Adding strictly correlated electrons to 11 sites of a simple cubic lattice

A finite lattice model has any number of electrons, at most one per site. The sites are A (1,0,0), B (2,0,0), C (1,1,0), D (2,1,0), E (0,0,1), F (1,0,1), G (2,0,1), H (0,1,1), J (1,1,1), K (2,1,1), L (2,0,2). The screened pair energy 100 exp(−r/2)/r is rounded to w = 61, 35, 24, 18, 15, 12 at squared distances r² = 1, 2, 3, 4, 5, 6. For 0 ≤ x ≤ 0.7 the mean occupations are ρ = A 0.7, B 0.3 + x, C 0.6, D 0.4, E 0.3, F 0.9, G 0.7, H x, J 0.9, K 0.6, L x. A plan is a mixture of configurations (lists of occupied sites) with these means, and V(x) is the least mean repulsion of any plan.

The pair energies are
   B  C  D  E  F  G  H  J  K  L
A 61 61 35 35 61 35 24 35 24 15
B    35 61 15 35 61 12 24 35 18
C       61 24 35 24 35 61 35 12
D          12 24 35 15 35 61 15
E             61 18 61 35 15 15
F                61 35 61 35 35
G                   15 35 61 61
H                      61 18 12
J                         61 24
K                            35

Lower bounds. For a potential u on the sites, let c be the least of repulsion minus summed u over the 2048 configurations. Averaging over a plan gives V(x) ≥ c + Σ u_i ρ_i(x), a line of slope u_B + u_H + u_L. Each u below is optimal at the stated x, and a configuration that attains c is in brackets.
1. At x = 0, u = (242, 210, 227, 180, 150, 276, 236, 127, 253, 221, 124) has c = 659 − 1429 = −770 (ABCFJK) and Σuρ = 1259.5 + 461x, so V ≥ 489.5 + 461x.
2. At x = 0.7, u = (283, 272, 274, 243, 189, 320, 303, 197, 327, 266, 180) has c = 970 − 2094 = −1124 (ABCEGJKL) and Σuρ = 1552 + 649x, so V ≥ 428 + 649x.
3. Lines 1 and 2 cross at x ≈ 0.33, where u = (257, 240, 240, 216, 165, 291, 271, 154, 284, 239, 153) has c = 790 − 1696 = −906 (ABCEGJK) and Σuρ = 1382.4 + 547x, so V ≥ 476.4 + 547x.
4. Lines 1 and 3 cross at x ≈ 0.15, where u = (254, 228, 237, 204, 161, 287, 254, 150, 277, 235, 136) has c = 668 − 1527 = −859 (ABCFHKL) and Σuρ = 1344.7 + 514x, so V ≥ 485.7 + 514x.
5. Lines 2 and 3 cross at x ≈ 0.47, where u = (262, 254, 249, 225, 168, 299, 285, 172, 302, 248, 162) has c = 790 − 1768 = −978 (ABCEGJK) and Σuρ = 1438.6 + 588x, so V ≥ 460.6 + 588x.
6. Lines 1 and 4 cross at x ≈ 0.07, where u = (253, 226, 235, 201, 161, 287, 252, 143, 269, 234, 135) has c = 668 − 1513 = −845 (ABCFHKL) and Σuρ = 1331.8 + 504x, so V ≥ 486.8 + 504x.
7. Lines 3 and 4 cross at x ≈ 0.28, where u = (257, 231, 240, 207, 161, 287, 257, 150, 280, 235, 139) has c = 790 − 1661 = −871 (ABCEGJK) and Σuρ = 1355.5 + 520x, so V ≥ 484.5 + 520x.
8. Lines 3 and 5 cross at x ≈ 0.39, where u = (260, 249, 240, 222, 168, 297, 271, 157, 287, 242, 150) has c = 790 − 1717 = −927 (ABCEGJK) and Σuρ = 1400.4 + 556x, so V ≥ 473.4 + 556x.
9. Lines 2 and 5 cross at x ≈ 0.53, where u = (276, 272, 267, 243, 182, 313, 303, 190, 320, 266, 180) has c = 970 − 2066 = −1096 (ABCEGJKL) and Σuρ = 1528.2 + 642x, so V ≥ 432.2 + 642x.
10. Lines 1 and 6 cross at x ≈ 0.06, where u = (242, 215, 227, 185, 150, 276, 241, 132, 258, 226, 124) has c = 659 − 1444 = −785 (ABCFJK) and Σuρ = 1274 + 471x, so V ≥ 489 + 471x.
11. Lines 4 and 6 cross at x = 0.11, where u = (253, 227, 236, 203, 161, 287, 253, 150, 277, 235, 135) has c = 659 − 1515 = −856 (ABCFJK) and Σuρ = 1342 + 512x, so V ≥ 486 + 512x.
12. Lines 5 and 9 cross at x ≈ 0.53, where u = (262, 258, 253, 229, 168, 299, 289, 176, 306, 252, 166) has c = 790 − 1788 = −998 (ABCEGJK) and Σuρ = 1452.6 + 600x, so V ≥ 454.6 + 600x.

Upper bounds. At both ends, and wherever the highest line changes, a plan attains it:
x = 0: 0.4 ADFGJ + 0.2 BCEFJK + 0.1 ACEGJK + 0.1 ACFGJK + 0.1 ACFGK + 0.1 BCFJK costs 0.4·417 + 0.2·567 + 0.1·559 + 0.1·685 + 0.1·432 + 0.1·417 = 489.5.
Lines 1 and 10, x = 0.5/10 = 0.05: 0.4 ADFGJ + 0.15 BCEFJK + 0.1 ACEGJK + 0.1 ACFGJK + 0.05 ABCFJK + 0.05 ACFGHK + 0.05 BCEFGK + 0.05 BCFJK + 0.05 BCFJKL costs 0.4·417 + 0.15·567 + 0.1·559 + 0.1·685 + 0.05·659 + 0.05·559 + 0.05·550 + 0.05·417 + 0.05·541 = 512.55.
Lines 10 and 6, x = 2.2/33 = 1/15: 0.4 ADFGJ + 1/6 BCEFJK + 0.1 ACEGJK + 0.1 ACFGJK + 1/15 ABCFJK + 1/15 BCFJKL + 1/30 ACFGHK + 1/30 BCEFGK + 1/30 BCFGHK costs 0.4·417 + (1/6)·567 + 0.1·559 + 0.1·685 + (1/15)·659 + (1/15)·541 + (1/30)·559 + (1/30)·550 + (1/30)·532 = 520.4.
Lines 6 and 11, x = 0.8/8 = 0.1: 0.3 ADFGJ + 0.1 ABCFJK + 0.1 ACEGJK + 0.1 ACFGJK + 0.1 ADEFGJ + 0.1 BCEFJK + 0.1 BCFGHK + 0.1 BCFJKL costs 0.3·417 + 0.1·659 + 0.1·559 + 0.1·685 + 0.1·578 + 0.1·567 + 0.1·532 + 0.1·541 = 537.2.
Lines 11 and 4, x = 0.3/2 = 0.15: 0.2 ADEFGJ + 0.15 ABCFJK + 0.15 ADFGJ + 0.15 BCFJKL + 0.1 ACEGJK + 0.1 BCFGHK + 0.05 ACFGJK + 0.05 ADFGHJ + 0.05 BCFGJK costs 0.2·578 + 0.15·659 + 0.15·417 + 0.15·541 + 0.1·559 + 0.1·532 + 0.05·685 + 0.05·567 + 0.05·659 = 562.8.
Lines 4 and 7, x = 1.2/6 = 0.2: 0.2 ADEFGJ + 0.2 BCFGJK + 0.1 ABCFHKL + 0.1 ABCFJK + 0.1 ACEGJK + 0.1 ADFGHJ + 0.1 ADFGJ + 0.1 BCFJKL costs 0.2·578 + 0.2·659 + 0.1·668 + 0.1·659 + 0.1·559 + 0.1·567 + 0.1·417 + 0.1·541 = 588.5.
Lines 7 and 3, x = 8.1/27 = 0.3: 0.2 ADEFGJ + 0.2 ADFGHJ + 0.2 BCFGJK + 0.1 ABCEGJK + 0.1 ABCFHKL + 0.1 ABCFJKL + 0.1 BCFJKL costs 0.2·578 + 0.2·567 + 0.2·659 + 0.1·790 + 0.1·668 + 0.1·798 + 0.1·541 = 640.5.
Lines 3 and 8, x = 3/9 = 1/3: 7/30 ADFGHJ + 7/30 BCFGJK + 2/15 ABCFJKL + 2/15 ADEFGJ + 0.1 ABCFHKL + 1/15 ABCEGJK + 1/15 BCEFJKL + 1/30 ABDEGJL costs (7/30)·567 + (7/30)·659 + (2/15)·798 + (2/15)·578 + 0.1·668 + (1/15)·790 + (1/15)·706 + (1/30)·680 = 9881/15.
Lines 8 and 5, x = 12.8/32 = 0.4: 0.3 ADFGHJ + 0.2 ABCFJKL + 0.2 BCEFGJK + 0.1 ABCFHKL + 0.1 ABDEGJL + 0.1 BCFGJK costs 0.3·567 + 0.2·798 + 0.2·827 + 0.1·668 + 0.1·680 + 0.1·659 = 695.8.
Lines 5 and 12, x = 6/12 = 0.5: 0.2 ADFGHJL + 0.2 BCEFGJK + 0.1 ABCEGJK + 0.1 ABCFHKL + 0.1 ABCFJKL + 0.1 ABDFGHJ + 0.1 ABDFHJL + 0.1 BCFGJK costs 0.2·729 + 0.2·827 + 0.1·790 + 0.1·668 + 0.1·798 + 0.1·821 + 0.1·698 + 0.1·659 = 754.6.
Lines 12 and 9, x = 22.4/42 = 8/15: 0.2 BCEFGJK + 1/6 ABCFJKL + 1/6 ADFGHJL + 2/15 ABDFGHJ + 0.1 ABCFHKL + 0.1 BCFGHJK + 1/15 ABDEGJL + 1/30 ABCEGJK + 1/30 ABDFHJL costs 0.2·827 + (1/6)·798 + (1/6)·729 + (2/15)·821 + 0.1·668 + 0.1·835 + (1/15)·680 + (1/30)·790 + (1/30)·698 = 774.6.
Lines 9 and 2, x = 4.2/7 = 0.6: 0.2 ABDFGHJL + 0.2 BCEFGJK + 0.1 ABCEGJK + 0.1 ABCFHKL + 0.1 ABCFJKL + 0.1 ABDFHJL + 0.1 ADFGHJL + 0.1 BCFGHJK costs 0.2·1001 + 0.2·827 + 0.1·790 + 0.1·668 + 0.1·798 + 0.1·698 + 0.1·729 + 0.1·835 = 817.4.
x = 0.7: 0.3 ABDFGHJL + 0.2 BCEFGJK + 0.1 ABCEGJKL + 0.1 ABCFHJKL + 0.1 ABCFHKL + 0.1 ABDFHJL + 0.1 BCFGHJK costs 0.3·1001 + 0.2·827 + 0.1·970 + 0.1·995 + 0.1·668 + 0.1·698 + 0.1·835 = 882.3.
Mixing neighbouring plans attains it in between, so V is exact throughout. Its greatest sag below its end-to-end chord is 18.16, and relative to that the largest gap was 83% with 2 lines, 24% with 3, 20% with 4, 2.7% with 5 or 6, 2.6% with 7, 2.5% with 8 and 1.7% with 9 to 11.

At a kink two potentials are optimal, so their difference stops a combination of counts n from fluctuating:
x | slope | in every optimal plan
0.05 | 461 → 471 | n(BDGHJK) = 3
1/15 | 471 → 504 | 16n(D) + 11n(ABEFGHJL) + 8n(CK) = 60, and also n(ABEFGHJL) = 4
0.1 | 504 → 512 | 8n(J) + 7n(H) + 2n(D) + n(BCGK) = 11, and also n(HJ) = 1
0.15 | 512 → 514 | n(ABCDGL) = 3
0.2 | 514 → 520 | n(ABCDGJL) = 4
0.3 | 520 → 547 | 14n(GL) + 9n(BD) + 4n(EFHJK) = 35, and also n(BD) = 1
1/3 | 547 → 556 | 3n(B) + 2n(DF) + n(AEHJK) − n(L) = 7
0.4 | 556 → 588 | 15n(HJ) + 14n(G) + 12n(L) + 9n(C) + 6n(K) + 5n(B) + 3n(D) + 2n(AF) = 51, and also n(BHJ) = 2
0.5 | 588 → 600 | n(BCDGHJKL) = 5
8/15 | 600 → 642 | n(ABCDEFGHJKL) = 7
0.6 | 642 → 649 | n(ACEFHJ) = 4
For any bias b between 600 and 642, V(x) − bx is least at x = 8/15. Of the slope's overall rise of 188, the kink where the total number is sharp carries 42 at x = 8/15 (seven electrons).